Casimir inequalities for the spin-2 Heisenberg comb

Each cell n ∈ ℤ has spins aₙ and bₙ of length 2 (ħ = 1), and

H = Σₙ [−aₙ·aₙ₊₁ + aₙ·bₙ].

Bound the ground-state energy per cell, e, in exact rationals by adding angular momenta.

Bounds and percentage ranges are rounded outwards (lower ends down, upper ends up). The gap and percentages come from the printed bounds.

Averaged over n, let x = ⟨aₙ·aₙ₊₁⟩ and y = ⟨aₙ·bₙ⟩, so that e = −x + y. A block here is two groups of spins, with one coupling inside each and one between them. The pairs in a group of total length A add up to [A(A + 1) − Σs(s + 1)]/2, and groups of lengths A ≥ B have a scalar product in [−B(A + 1), AB]. A block's lowest level is a linear inequality on the means, and a linear program combines these.

Single bonds give x ≤ 4 and y ≥ −6, so e ≥ −4 − 6 = −10. Such blocks of three, four, five or six gain nothing in x and y alone.

All two-group blocks of up to six among seven consecutive spins (ordered a₁, b₁, a₂, …), with 10 unknowns, stay at −10.

From above, take products of blocks in which two groups at full length are coupled to their least total spin. The projection theorem gives the moments, and a bond between blocks has their product. Periods of 1, 2, 3 and 4 cells were searched.
- Single spins, repeated every cell: point a₁ up and b₁ down. Then x = 4 and y = −4, so e ≤ −8.
- Pairs: nothing lower was found.
- Up to five spins: nothing lower was found.

Numerically, locally translation-invariant density matrices on 5 spins certify e ≥ −9.007 (0.4 s for the best cluster tried), and a matrix-product state of bond dimension 32 certifies e ≤ −8.804 (1 s). The gap between the rational bounds −10 and −8 is 2.00, about 23% of |e| ≈ 8.804. By the numerical bounds, the rational lower bound's own error is 49 to 60% of that gap.

The matrix-product state has x = 3.669 and y = −5.136 (uncertified). Its excess over −10 is the sum of each inequality's slack times its multiplier:

inequality | slack | multiplier | product
x ≤ 4 | 0.331 | 1 | 0.331
y ≥ −6 | 0.864 | 1 | 0.864

These products, from the rounded means, add up to 1.195.